Proving the ground-state spin of a six-site cluster with nine bonds as a site energy varies

The six sites have one orbital each, and the nine bonds are 1–2–3–4–5–6, 1–3, 1–5, 2–5 and 3–6. The Hamiltonian is H = −t Σ hᵢⱼ + U Σ nᵢ↑nᵢ↓, where hᵢⱼ = Σσ (c†ᵢσ cⱼσ + h.c.) hops along a bond. Here t = 1 and U = 4, so energies are in units of t.

Let H(λ) be this Hamiltonian with the energy of sites 4 and 6 lowered by λ. E(S) is the finite model's lowest energy with four electrons and total spin S. Which spin is lowest at each point of 0 ≤ λ ≤ 6?

Lower bounds are rounded down (after a tiny safety margin that can shift even round values), intervals where the spin is proved are rounded inwards, and those that contain a crossing outwards. Percentages come from the printed intervals.

Values on a grid prove nothing in between, but each E is a minimum of functions linear in λ, and so is concave. It therefore lies above the chord through any two lower bounds, between their points, and below the straight line ⟨H(λ)⟩ of any one trial state, whose slope is that state's occupation of the shifted sites, with a minus sign. The lower bounds below come from verified Cholesky factorizations (the numbers of multiplets are 105 for S = 0 and 105 for S = 1; 0.2 s in all), and the lines from the lowest state at each point, rounded upwards.

λ | E(0) ≥ | line above E(0) | E(1) ≥ | line above E(1) | other spins ≥
0 | −5.7421 | −5.742 − 1.5568λ | −5.6330 | −5.6329 − 1.8057λ | −3.6262
0.5 | −6.5573 | −5.7082 − 1.698λ | −6.5506 | −5.6189 − 1.8632λ | −4.4866
0.55 | −6.6425 | −5.7018 − 1.7101λ | −6.6439 | −5.6161 − 1.8685λ | −4.5741
1 | −7.4345 | −5.6285 − 1.8059λ | −7.4951 | −5.5815 − 1.9135λ | −5.3723
2 | −9.3221 | −5.4007 − 1.9606λ | −9.4539 | −5.4478 − 2.0029λ | −7.2015
3.08 | −11.5229 | −4.9815 − 2.1237λ | −11.6708 | −5.1848 − 2.1057λ | −9.2362
4 | −13.5738 | −4.1419 − 2.3579λ | −13.6579 | −4.7808 − 2.2192λ | −11.0001
4.44 | −14.6465 | −3.4417 − 2.5235λ | −14.6485 | −4.5026 − 2.285λ | −11.8506
4.5 | −14.7987 | −3.3305 − 2.5484λ | −14.7859 | −4.4601 − 2.2946λ | −11.9668
6 | −19.0922 | −0.207 − 3.1475λ | −18.4167 | −3.1406 − 2.5459λ | −14.8907

The lines above E(0) from λ = 4.5 and 6 meet at λ ≈ 5.21365, at a height of −16.6170. The nearest rival chord, under E(1), is at −16.5133 there and clears both ends too, so S = 0 on that whole interval. Between λ = 0 and 0.5, the chord under E(1) minus the line −5.742 − 1.5568λ above E(0) goes from 0.1090 to −0.0302, which gives S = 0 from 0 up to 0.391. Between λ = 0.55 and 0.5, the chord under E(0) minus the line −5.6161 − 1.8685λ above E(1) goes from 0.001275 to −0.00695, which gives S = 1 from 0.55 down to 0.5423. The points were chosen one at a time, each near the middle of a long stretch that was still open. Using every interval's chords and the lines from its two ends, they decide this much:

point added | proved | share of the range left open
0 and 6 | S = 0 on (0, 0.18) and (5.34, 6) | 86%
4 | S = 0 on (0, 0.24) and (5.13, 6); S = 1 on (3.68, 4.15) | 74%
2 | S = 0 on (0, 0.3) and (5.13, 6); S = 1 on (1.39, 3.06) and (3.11, 4.15) | 35%
1 | S = 0 on (0, 0.35) and (5.13, 6); S = 1 on (0.73, 3.06) and (3.11, 4.15) | 24%
4.5 | S = 0 on (0, 0.35) and (4.46, 6); S = 1 on (0.73, 3.06) and (3.11, 4.41) | 8.0%
0.5 | S = 0 on (0, 0.534) and (4.458, 6); S = 1 on (0.563, 3.069) and (3.103, 4.416) | 1.8%
4.44 | S = 0 on (0, 0.534) and (4.451, 6); S = 1 on (0.563, 3.069) and (3.103, 4.446) | 1.1%
3.08 | S = 0 on (0, 0.534) and (4.451, 6); S = 1 on (0.563, 4.446) | 0.57%
0.55 | S = 0 on (0, 0.54) and (4.4506, 6); S = 1 on (0.5423, 4.4467) | 0.10%

The singlet and the triplet cross somewhere in 0.5400 ≤ λ ≤ 0.5423. At λ = 0.55 their lines' slopes are −1.7101 and −1.8685, so raising λ favours the triplet. The triplet and the singlet cross somewhere in 4.4467 ≤ λ ≤ 4.4506. At λ = 4.44 their lines' slopes are −2.285 and −2.5235, so raising λ favours the singlet.